Handy–Bessis bounds for the well exp(3x) + 2 exp(2x) + exp(x) + 0.25 exp(−x)

A particle on the whole line has H = ½p² + V, with V = exp(3x) + 2 exp(2x) + exp(x) + 0.25 exp(−x) and ħ = m = 1. Bound the lowest level, E₀.

Bounds, including derived ones, are rounded outwards (lower ones down, upper ones up). Widths and widening factors come from the printed numbers.

In z = eˣ the potential is z³ + 2z² + z + 0.25z⁻¹, and a prime is d/dx = z d/dz. The lowest state has no node, so μₜ = ∫zᵗψ dx are the moments of a positive measure. For a test function h, (H − E)h = R with
  R = −0.5h″ + (z³ + 2z² + z + 0.25z⁻¹ − E)h.
At E = E₀, ∫Rψ dx = 0. Taking h = zᵗ for any integer t gives
  μₜ₊₃ + 2μₜ₊₂ + μₜ₊₁ − [0.5t² + E]μₜ + 0.25μₜ₋₁ = 0
With μ₀ = 1, in terms of E, μ₁, μ₋₁ and μ₂,
  μ₃ = E − μ₁ − 0.25μ₋₁ − 2μ₂
  μ₋₂ = −4 − 8μ₁ + 2μ₋₁ + 4Eμ₋₁ − 4μ₂
  μ₄ = −0.25 − 2E + 2.5μ₁ + Eμ₁ + 0.5μ₋₁ + 3μ₂
  μ₋₃ = −40 − 16E − 68μ₁ − 32Eμ₁ + 12μ₋₁ + 40Eμ₋₁ + 16E²μ₋₁ − 32μ₂ − 16Eμ₂

Their Hankel matrix must be positive, also when weighted by z. Where that fails, some h has R > 0, which the integral above forbids at E₀. At E = 1.7,
  h = 4000000z² − 10000000z + 8000000 − 600000z⁻¹ + 20000z⁻² + z⁻⁴
  h″ = 16000000z² − 10000000z − 600000z⁻¹ + 80000z⁻² + 16z⁻⁴
  R = 4000000z⁵ − 2000000z⁴ − 8000000z³ − 9400000z² + 29820000z − 16660000 + 3340001z⁻¹ − 223998z⁻² + 5001z⁻³ − 9.7z⁻⁴ + 0.25z⁻⁵
R is positive for z > 0, with minimum 45000 at z ≈ 0.306. As h > 0 too, the local energy E + R/h exceeds E, and E₀ > 1.7 (Barta).
At E = 2.8,
  h = 50000000z³ − 240000000z² + 420000000z − 271000000 + 32400000z⁻¹ − 1500000z⁻² + 33000z⁻³ − 300z⁻⁴ + z⁻⁵
  h″ = 450000000z³ − 960000000z² + 420000000z + 32400000z⁻¹ − 6000000z⁻² + 297000z⁻³ − 4800z⁻⁴ + 25z⁻⁵
  R = 50000000z⁶ − 140000000z⁵ − 10000000z⁴ − 36000000z³ + 1074900000z² − 1653700000z + 893233000 − 176104300z⁻¹ + 15332401z⁻² − 616198z⁻³ + 11491z⁻⁴ − 90.3z⁻⁵ + 0.25z⁻⁶
R is positive for z > 0, with minimum 2.6×10⁵ at z ≈ 0.105. Here h changes sign at z ≈ 0.0682 and 1.21. Kept only where h < 0, so that hR < 0, the test function is a trial state of energy below E, so E₀ < 2.8.
The table has the best bounds found as more moments are used, each with an exactly checked h. Diagonalization guides the search for E. The interval's width is relative to the first excitation energy, E₁ − E₀ ≈ 1.68.

moments | matrix size | E₀ | width | seconds
z⁻² to z² | 3 | ≥ 0.83 | — | 0.02
z⁻³ to z³ | 4 | ≥ 1.44 | — | 0.03
z⁻⁴ to z⁴ | 5 | ≥ 1.44 | — | 0.04
z⁻⁵ to z⁵ | 6 | [1.83, 20.63] | 11 | 0.08
z⁻⁶ to z⁶ | 7 | [1.83, 2.59] | 0.45 | 0.06
z⁻⁷ to z⁷ | 8 | [1.99, 2.59] | 0.36 | 0.07
z⁻⁸ to z⁸ | 9 | [1.99, 2.36] | 0.22 | 0.08
z⁻¹⁰ to z¹⁰ | 11 | [2.05, 2.26] | 0.13 | 0.1
z⁻¹² to z¹² | 13 | [2.093, 2.20] | 0.064 | 0.2
z⁻¹⁴ to z¹⁴ | 15 | [2.116, 2.166] | 0.030 | 0.3
z⁻¹⁶ to z¹⁶ | 17 | [2.127, 2.151] | 0.014 | 0.4

With moments from z⁻¹² to z¹²: leaving out the matrix weighted by z widens the interval to [2.06, 2.21], by a factor of 1.4.

Let E* be the lowest level for V = exp(3x) + 2 exp(2x) + 0.5 exp(x) + 0.25 exp(−x). With test functions h,
  R = −0.5h″ + (z³ + 2z² + 0.5z + 0.25z⁻¹ − E)h
  μₜ₊₃ + 2μₜ₊₂ + 0.5μₜ₊₁ − [0.5t² + E]μₜ + 0.25μₜ₋₁ = 0
  μ₃ = E − 0.5μ₁ − 0.25μ₋₁ − 2μ₂
  μ₋₂ = −2 − 8μ₁ + 2μ₋₁ + 4Eμ₋₁ − 4μ₂
  μ₄ = −0.25 − 2E + 1.5μ₁ + Eμ₁ + 0.5μ₋₁ + 3.5μ₂
At E = 1.5,
  h = 3000000z² − 8000000z + 6800000 − 500000z⁻¹ + 20000z⁻² + z⁻⁴
  h″ = 12000000z² − 8000000z − 500000z⁻¹ + 80000z⁻² + 16z⁻⁴
  R = 3000000z⁵ − 2000000z⁴ − 7700000z³ − 1400000z² + 19170000z − 12410000 + 2710001z⁻¹ − 194998z⁻² + 5000.5z⁻³ − 9.5z⁻⁴ + 0.25z⁻⁵
R is positive for z > 0, with minimum 34000 at z ≈ 0.323. Also h > 0, so E* > 1.5.
Moments from z⁻¹⁶ to z¹⁶ put E* in [1.965, 1.987], and E* − E₀ in [−0.186, −0.140].